Stability against breakup of charges (−1, +4, −1, −2) of masses (10, 5, 1.5, 1) in a plane

Four point charges move in a continuous plane, with H = Σ pᵢ²/2mᵢ + Σᵢ<ⱼ qᵢqⱼ/rᵢⱼ and ħ = 1. Particles 1 to 4 have charges −1, +4, −1, −2 and masses 10, 5, 1.5, 1. E is the bottom of the spectrum, at zero total momentum. Labels such as 12 name groups of particles. Is there a bound state, and by how much?

All bounds are rounded outwards (lower ones down, upper ones up). Percentages come from the printed numbers and, except the first trial function's, are rounded down.

By the HVZ theorem the continuum starts at the lowest breakup into two fragments. A trial energy proves binding only against lower bounds on those. A fragment with no attraction counts as 0, and a pair with attraction −g/r and ν = 1/mᵢ + 1/mⱼ has −2g²/ν. Triples are bounded below by a verified local energy (Barta) or by their pairs. Upper bounds come from Gaussians or from their own breakups. Rounded outwards:
12: g = 4, ν = 0.3, energy [−106.667, −106.666]
23: g = 4, ν = 13/15, energy [−36.924, −36.923]
24: g = 8, ν = 1.2, energy [−106.667, −106.666]
123: [−131.583, −131.117], at least 22% below its pair 12
124: [−177.972, −177.113], at least 66% below its pair 12
234: [−121.343, −121.003], at least 13% below its pair 24

The breakups are:
fragments | their charges | energy
124 + 3 | +1, −1 | [−177.972, −177.113]
123 + 4 | +2, −2 | [−131.583, −131.117]
234 + 1 | +1, −1 | [−121.343, −121.003]
13 + 24 | −2, +2 | [−106.667, −106.666]
12 + 34 | +3, −3 | [−106.667, −106.666]
14 + 23 | −3, +3 | [−36.924, −36.923]
134 + 2 | −4, +4 | 0
The lowest is 124 + 3. If the lowest breakup has oppositely charged fragments, their 1/r tail binds them. Here every breakup is of that type. So the system is bound whatever a trial function gives.

A first trial function is exp(−Σ aᵢⱼrᵢⱼ²), with a₁₂ = 260, a₂₃ = 3.0, a₂₄ = 44 and the rest zero. Its kinetic energy is Σaν ≈ (260 × 0.3 + 3.0 × 13/15 + 44 × 1.2) ≈ 133.4. Each ⟨1/r⟩ is √(2π/Ω), where Ω is the pair's resistance in a network of conductances aᵢⱼ: Ω₁₂ = 0.003846, Ω₁₃ = 0.3372, Ω₁₄ = 0.02657, Ω₂₃ = 0.3333, Ω₂₄ = 0.02273, Ω₃₄ = 0.3561. The potential energy is −4 × 40.42 + 4.317 + 2 × 15.38 − 4 × 4.342 − 8 × 16.63 + 2 × 4.201 ≈ −268.6. The total, about −135.2, is 24% short of −177.972.

Sums of such Gaussians, with every aᵢⱼ locally optimized as a random search adds terms, under a growing cap on their widths, give in ball arithmetic the upper bounds U. Margins are relative, and rounded down.
Gaussians | U | margin below −177.972 | below −177.113 (no proof) | seconds
1 | −137.6 | −22.7% | −22.4% | 0.02
3 | −168.6 | −5.27% | −4.81% | 0.07
8 | −178.8 | 0.465% | 0.952% | 0.3
20 | −181.866 | 2.18% | 2.68% | 0.8
60 | −182.763 | 2.69% | 3.19% | 2.2
200 | −182.857 | 2.74% | 3.24% | 9.7

U first passes −177.972 with eight Gaussians. The system is bound, by at least 4.88. A separate splitting of H into triples gives E ≥ −185.47, so the binding energy is at most 8.36.

In the last trial state (⟨1/r⟩ is rounded so as to raise the energy, and ⟨r⟩ is uncertified):
pairs | qᵢqⱼ | ⟨1/r⟩ | ⟨r⟩ | ⟨r⟩ of the pair alone
12 | −4 | 51.326 | 0.0397 | 0.0375
13 | +1 | 9.4046 | 0.217 | –
14 | +2 | 17.639 | 0.100 | –
23 | −4 | 10.325 | 0.216 | 0.108
24 | −8 | 22.302 | 0.0930 | 0.0750
34 | +2 | 7.3160 | 0.244 | –